Casimir inequalities for the spin-(1, ½, 1) Heisenberg double comb

Each cell n ∈ ℤ has spins aₙ, bₙ and cₙ of lengths 1, ½ and 1 (ħ = 1), and

H = Σₙ [2 bₙ·bₙ₊₁ + aₙ·bₙ + bₙ·cₙ].

Bound the ground-state energy per cell, e, in exact rationals by adding angular momenta.

Bounds and percentage ranges are rounded outwards (lower ends down, upper ends up), but a fraction's decimal after ≈ is rounded to the nearest. The gap and percentages come from the printed bounds.

Averaged over n, let x = ⟨bₙ·bₙ₊₁⟩ and y = ⟨aₙ·bₙ + bₙ·cₙ⟩/2, so that e = 2x + 2y. A block here is two groups of spins, with one coupling inside each and one between them. The pairs in a group of total length A add up to [A(A + 1) − Σs(s + 1)]/2, and groups of lengths A ≥ B have a scalar product in [−B(A + 1), AB]. A block's lowest level, averaged over its images under the lattice's symmetries, is a linear inequality on the means, and a linear program combines these.

Single bonds give x ≥ −3/4 and y ≥ −1, so e ≥ −3/2 − 2 = −7/2 = −3.5.

Blocks of three spins:
- b₁·(c₁ + b₂) ≥ −½×(3/2 + 1), so x + y ≥ −5/4 (the last optimum had −7/4).
Then e = 2(x + y) ≥ −5/2 = −2.5. An optimal point is x = −1/2, y = −3/4.

Blocks of four spins:
- b₁·(a₁ + c₁ + b₂) ≥ −½×(5/2 + 1), so x + 2y ≥ −7/4 (was −2).
- b₂·(b₁ + a₂ + b₃) ≥ −½×(2 + 1), so 2x + y ≥ −3/2 (was −7/4).
Then e = (2/3)(x + 2y) + (2/3)(2x + y) ≥ −7/6 − 1 = −13/6 ≈ −2.1667. An optimal point is x = −5/12, y = −2/3.

Blocks of five spins:
- b₂·(b₁ + a₂ + c₂ + b₃) ≥ −½×(3 + 1), so x + y ≥ −1 (was −13/12).
Then e = 2(x + y) ≥ −2. An optimal point is x = −1/2, y = −1/2. Such blocks of six gain nothing in x and y alone.

All two-group blocks of up to six among seven consecutive spins (ordered a₁, b₁, c₁, a₂, …), with 10 unknowns, stay at −2.

From above, take products of blocks in which two groups at full length are coupled to their least total spin. The projection theorem gives the moments, and a bond between blocks has their product. Periods of 1, 2 and 3 cells were searched.
- Single spins, repeated every two cells: point a₁, c₁, b₂ up and b₁, a₂, c₂ down. Then x = −1/4 and y = −1/2, so e ≤ −3/2 = −1.5.
- Pairs: nothing lower was found.
- Up to five spins, repeated every two cells: couple a₁ + c₁ (spin 2) with b₁ to total spin 3/2, pointing up, so that, for example, ⟨a₁·b₁⟩ = −3/4, ⟨aᶻ₁⟩ = 9/10 and ⟨bᶻ₁⟩ = −3/10; likewise a₂ + c₂ with b₂, pointing down. Then x = −9/100 and y = −3/4, so e ≤ −42/25 = −1.68.

Numerically, locally translation-invariant density matrices on 8 spins certify e ≥ −1.985 (0.6 s for the best cluster tried), and a matrix-product state of bond dimension 32 certifies e ≤ −1.931 (1 s). The gap between the rational bounds −2 and −42/25 is 0.320, about 17% of |e| ≈ 1.931. By the numerical bounds, the rational lower bound's own error is 4 to 22% of that gap.

The matrix-product state has x = −0.300 and y = −0.666 (uncertified).

With coupling J on the y bonds, e = 2x + 2Jy. Other blocks then matter too:
- b₂·(b₁ + b₃) ≥ −½×(1 + 1), so x ≥ −1/2.
- b₁·(a₁ + c₁) ≥ −½×(2 + 1), so y ≥ −3/4.

J | optimal x, y | e ≥
0 to 1 | −1/2, −1/2 | −1 − J
1 to 8 | −1/4, −3/4 | −1/2 − (3/2)J